The order of the low levels of two electrons on charges 3/2, 1/2, 1/2 and 1/2 (60° rhombus, R = 2.5 bohr)

Two electrons move in the continuum around fixed point charges: X(1), X(2), X(3) and X(4) go round a rhombus of side R, whose angle at X(1) is 60°, where R = 2.5. In atomic units Ĥ = h₁ + h₂ + 1/r₁₂, with h = −∇²/2 − (3/2)/r_X(1) − (1/2)/r_X(2) − (1/2)/r_X(3) − (1/2)/r_X(4). Energies omit the Coulomb energy among the centres, 3·(1/4)/2.5 + 2·(3/4)/2.5 + (3/4)/4.33 ≈ 1.073. The point group is C2v, with X(1) at (0, 0, 1.44), X(2) at (0, 1.25, −0.72), X(3) at (0, 0, −2.89) and X(4) at (0, −1.25, −0.72). Levels are numbered 1¹A₁, 2¹A₁, … in each sector. How much of their order can be proved?

Bounds are rounded outwards (lower ones down, upper ones up). Gaps come from the printed numbers.

The states of h below −0.217 are counted by the eigenvalues above 1 of its Birman–Schwinger kernel. Expanding that in 1540 Sturmians, with a bound on the rest, shows that eigenvalue number 30 is at most 0.966, so there are only 29: 12×a₁ + 7×b₂ + 7×b₁ + 3×a₂. Gaussian orbitals |i⟩ approximate those, and 5×a₁ + 2×b₂ + 2×b₁ + a₂ more allow for correlation. Bounds on their residuals prove h ≥ Σ eᵢ|i⟩⟨i| − 0.217(1 − P), where P projects on all 39. These are the main ones used below, with their radius about the centre of charge, their mean inverse distance from each kind of centre (which shows where they sit) and their e:

orbital | √⟨r²⟩ | ⟨1/r_X(1)⟩ | ⟨1/r_X(2)⟩ | ⟨1/r_X(3)⟩ | e
1a₁ | 1.74 | 1.47 | 0.43 | 0.24 | −1.6547
2a₁ | 2.23 | 0.48 | 0.61 | 0.48 | −1.0192
1b₂ | 2.62 | 0.42 | 0.52 | 0.29 | −0.8029
1b₁ | 2.88 | 0.44 | 0.36 | 0.26 | −0.7178
3a₁ | 3.6 | 0.36 | 0.37 | 0.54 | −0.6292
4a₁ | 3.9 | 0.43 | 0.28 | 0.26 | −0.5977
2b₂ | 3.8 | 0.34 | 0.34 | 0.28 | −0.5107

Without repulsion a configuration has its bare energy, the sum of its e. A state with an electron outside P is only known to lie above −1.6547 − 0.217 = −1.8717, a ceiling on every bound from these orbitals. Bazley's projection restores part of the repulsion: by Cauchy–Schwarz, 1/r₁₂ is at least the operator that is (Q r₁₂ Q)⁻¹ on a set Q of configurations and 0 elsewhere, so that replacement lowers every level. Here Q holds all 1521 products, and the true Ĥ in the same space gives upper bounds (21 s). Each gap is relative to the level's distance below the one-electron ion at −1.654.

level | leading configuration (uncertified) | its bare energy | lower | upper | gap
1¹A₁ | (1a₁)² 79% | −1.6547 − 1.6547 = −3.3094 | −2.591 | −2.556 | 3.9%
1³A₁ | 1a₁ 2a₁ 94% | −1.6547 − 1.0192 = −2.6739 | −2.335 | −2.330 | 0.74%
2¹A₁ | 1a₁ 2a₁ 65% | −1.6547 − 1.0192 = −2.6739 | −2.256 | −2.235 | 3.6%
1³B₂ | 1a₁ 1b₂ 91% | −1.6547 − 0.8029 = −2.4576 | −2.110 | −2.105 | 1.1%
1¹B₂ | 1a₁ 1b₂ 83% | −1.6547 − 0.8029 = −2.4576 | −2.086 | −2.078 | 1.9%
1³B₁ | 1a₁ 1b₁ 84% | −1.6547 − 0.7178 = −2.3725 | −2.035 | −2.031 | 1.1%
1¹B₁ | 1a₁ 1b₁ 73% | −1.6547 − 0.7178 = −2.3725 | −2.016 | −2.010 | 1.7%
2³A₁ | 1a₁ 3a₁ 73% | −1.6547 − 0.6292 = −2.2839 | −2.006 | −1.998 | 2.3%
3¹A₁ | 1a₁ 3a₁ 56% | −1.6547 − 0.6292 = −2.2839 | −1.970 | −1.955 | 5.0%
3³A₁ | 1a₁ 4a₁ 75% | −1.6547 − 0.5977 = −2.2524 | −1.965 | −1.961 | 1.3%
4¹A₁ | 1a₁ 4a₁ 50% | −1.6547 − 0.5977 = −2.2524 | −1.945 | −1.932 | 4.7%
2³B₂ | 1a₁ 2b₂ 70% | −1.6547 − 0.5107 = −2.1654 | −1.896 | −1.890 | 2.5%

The same calculation puts every other level at −1.888 or above, so exactly 6·1 + 6·3 = 24 states lie lower, counting each level's spin and spatial degeneracy. The proved order is 1¹A₁ < 1³A₁ < 2¹A₁ < 1³B₂ < 1¹B₂ < 1³B₁ < 1¹B₁ < 2³A₁ < {3¹A₁, 3³A₁} < 4¹A₁ < 2³B₂, with overlapping enclosures in braces.

Separate Temple–Lehmann bounds with correlated Gaussians narrow 1¹A₁ to [−2.5605572, −2.5605416], 1³A₁ to [−2.3312476, −2.3312250], 2¹A₁ to [−2.23931, −2.23915] and 1³B₂ to [−2.1065742, −2.1064938].

Where one configuration makes up at least half of both a triplet and a singlet of the same symmetry, the best of these enclosures test Hund's rule. The means are those of the pure configuration in each spin:

configuration | levels | ⟨r₁₂⟩ | ⟨1/r₁₂⟩ | singlet − triplet | lower level
1a₁ 2a₁ | 1³A₁, 2¹A₁ | 3.10, 2.81 | 0.370, 0.491 | [0.0919150, 0.0920976] | triplet
1a₁ 1b₂ | 1³B₂, 1¹B₂ | 3.02, 2.78 | 0.386, 0.456 | [0.0204938, 0.0285742] | triplet
1a₁ 1b₁ | 1³B₁, 1¹B₁ | 3.05, 2.82 | 0.387, 0.460 | [0.015, 0.025] | triplet
1a₁ 3a₁ | 2³A₁, 3¹A₁ | 4.01, 3.89 | 0.315, 0.371 | [0.028, 0.051] | triplet
1a₁ 4a₁ | 3³A₁, 4¹A₁ | 3.64, 3.57 | 0.321, 0.391 | [0.016, 0.033] | triplet